A Schur complement for the spin-1 XXZ model on a graph of five sites and five bonds

The bonds ⟨ij⟩ are 1–2, 2–3, 2–4, 2–5, 4–5. H = Σ J [Δ SᵢᶻSⱼᶻ − SᵢˣSⱼˣ − SᵢʸSⱼʸ], in the sector whose total Sᶻ is N below its maximum. Enclose the lowest eigenvalue E₀ for
  (a) N = 2; J = 2; Δ = 1
  (b) N = 2; J = 6 on 1–2, 2–3 and 2 elsewhere; Δ = 1
  (c) N = 2; J = 2; Δ = −1/2

Bounds, including intermediate ones, are rounded outwards (lower ones down, upper ones up). Percentages come from the rounded numbers as printed.

(a) Label each site by its number m of steps down from Sᶻ = 1, and write each coefficient as ψ times the root of the product of the binomial coefficients C(2, m). No off-diagonal element is positive, so by Perron–Frobenius some ground state is nonnegative and has every symmetry. Up to the site permutations (1 3) and (4 5), the amplitudes (with their weights) are ψ₁ on 20000 (2), ψ₂ on 11000 (8), ψ₃ on 10100 (4), ψ₄ on 10010 (16), ψ₅ on 02000 (1), ψ₆ on 01010 (8), ψ₇ on 00020 (2), ψ₈ on 00011 (4). The weight w counts the configurations that share an amplitude, times that product. H is symmetric for the squared norm Σ wψ², and ⟨H⟩ = Σ wψ(Hψ)/Σ wψ². On the amplitudes, H acts as
  (Hψ)₁ = 6ψ₁ − 4ψ₂
  (Hψ)₂ = −ψ₁ + 2ψ₂ − 2ψ₃ − 4ψ₄ − ψ₅
  (Hψ)₃ = −4ψ₂ + 6ψ₃
  (Hψ)₄ = −2ψ₂ + 2ψ₄ − 2ψ₆
  (Hψ)₅ = −8ψ₂ − 6ψ₅ − 8ψ₆
  (Hψ)₆ = −4ψ₄ − ψ₅ − 2ψ₆ − ψ₇ − 2ψ₈
  (Hψ)₇ = −4ψ₆ + 2ψ₇ − 4ψ₈
  (Hψ)₈ = −4ψ₆ − 2ψ₇ + 4ψ₈

Single out ψ₅, which has the lowest diagonal entry. Call its index a, and write Hₐₖ for the coefficient of ψₖ in (Hψ)ₐ. The block Q of the other amplitudes has no positive off-diagonal element. So for any positive vector u, it exceeds the diagonal matrix of the ratios dₖ = (Qu)ₖ/uₖ by a sum of squares. Eliminating those amplitudes then proves H ≥ E, if E is below every dₖ and Σₖ HₐₖHₖₐ/(dₖ − E) ≤ Hₐₐ − E. With u = (1, 2, 1, 1, 3, 2, 2) the ratios are −2, −3/2, −2, −8, −16/3, −8, −4, and E = −9.15 passes:
  8/(−3/2 + 9.15) + 8/(−16/3 + 9.15) ≤ 3.1419 ≤ −6 + 9.15 = 3.15.

For an upper bound, ψ = (1, 4, 1, 2, 30, 7, 4, 3) has Hψ = (−10, −33, −10, −18, −268, −62, −32, −24) and ⟨H⟩ = (−20 − 1056 − 40 − 576 − 8040 − 3472 − 256 − 288)/(2 + 128 + 4 + 64 + 900 + 392 + 32 + 36) = −6874/779 ≤ −8.8241. Second-order perturbation theory, Hₐₐ − Σₖ HₐₖHₖₐ/(Hₖₖ − Hₐₐ), gives −6 − 1 − 2 = −9, within the bounds.

Hence −9.15 ≤ E₀ ≤ −8.8241, a gap of 12% of the trial energy's depth below the best unsymmetrized configuration (at −6). Numerically (uncertified) E₀ ≈ −8.8307, so the lower bound has 98% of the slack.

(b) Now
  (Hψ)₁ = 6ψ₁ − 12ψ₂
  (Hψ)₂ = −3ψ₁ + 2ψ₂ − 6ψ₃ − 4ψ₄ − 3ψ₅
  (Hψ)₃ = −12ψ₂ + 6ψ₃
  (Hψ)₄ = −2ψ₂ + 6ψ₄ − 6ψ₆
  (Hψ)₅ = −24ψ₂ − 14ψ₅ − 8ψ₆
  (Hψ)₆ = −12ψ₄ − ψ₅ − 2ψ₆ − ψ₇ − 2ψ₈
  (Hψ)₇ = −4ψ₆ + 10ψ₇ − 4ψ₈
  (Hψ)₈ = −4ψ₆ − 2ψ₇ + 12ψ₈

Single out ψ₅. With u = (1, …, 1) the ratios are −6, −11, −6, −2, −17, 2, 6, and E = −22.16 passes:
  72/(−11 + 22.16) + 8/(−17 + 22.16) ≤ 8.0021 ≤ −14 + 22.16 = 8.16.

With u = (1, 2, 1, 1, 2, 1, 1) the ratios are −18, −9/2, −18, −10, −19/2, −2, 2, and E = −19.58 passes:
  72/(−9/2 + 19.58) + 8/(−19/2 + 19.58) ≤ 5.5682 ≤ −14 + 19.58 = 5.58.

For an upper bound, ψ = (2, 4, 2, 1, 22, 2, 0, 0) has Hψ = (−36, −80, −36, −14, −420, −38, −8, −8) and ⟨H⟩ = (−144 − 2560 − 288 − 224 − 9240 − 608)/(8 + 128 + 16 + 16 + 484 + 32) = −3266/171 ≤ −19.0994. Second-order perturbation theory gives −14 − 9/2 − 2/3 ≈ −19.167, within the bounds.

Hence −19.58 ≤ E₀ ≤ −19.0994, a gap of 9.4% of the trial energy's depth below the best unsymmetrized configuration (at −14). Numerically E₀ ≈ −19.1511, so the lower bound has 89% of the slack.

(c) Now
  (Hψ)₁ = −3ψ₁ − 4ψ₂
  (Hψ)₂ = −ψ₁ − ψ₂ − 2ψ₃ − 4ψ₄ − ψ₅
  (Hψ)₃ = −4ψ₂ − 3ψ₃
  (Hψ)₄ = −2ψ₂ − 4ψ₄ − 2ψ₆
  (Hψ)₅ = −8ψ₂ + 3ψ₅ − 8ψ₆
  (Hψ)₆ = −4ψ₄ − ψ₅ − 2ψ₆ − ψ₇ − 2ψ₈
  (Hψ)₇ = −4ψ₆ − ψ₇ − 4ψ₈
  (Hψ)₈ = −4ψ₆ − 2ψ₇ − 2ψ₈

Single out ψ₄. With u = (5, 7, 5, 12, 10, 10, 9) the ratios are −43/5, −34/7, −43/5, −25/3, −6, −43/5, −26/3, and E = −8.84 passes:
  8/(−34/7 + 8.84) + 8/(−6 + 8.84) ≤ 4.8256 ≤ −4 + 8.84 = 4.84.

For an upper bound, ψ = (4, 6, 4, 6, 10, 8, 8, 7) has Hψ = (−36, −52, −36, −52, −82, −72, −68, −62) and ⟨H⟩ = (−288 − 2496 − 576 − 4992 − 820 − 4608 − 1088 − 1736)/(32 + 288 + 64 + 576 + 100 + 512 + 128 + 196) = −4151/474 ≤ −8.7573. Second-order perturbation theory gives −4 − 8/3 − 4 ≈ −10.667, provably too low.

Hence −8.84 ≤ E₀ ≤ −8.7573, a gap of 1.4% of the trial energy's depth below the best unsymmetrized configuration (at −3). Numerically E₀ ≈ −8.7618, so the lower bound has 95% of the slack.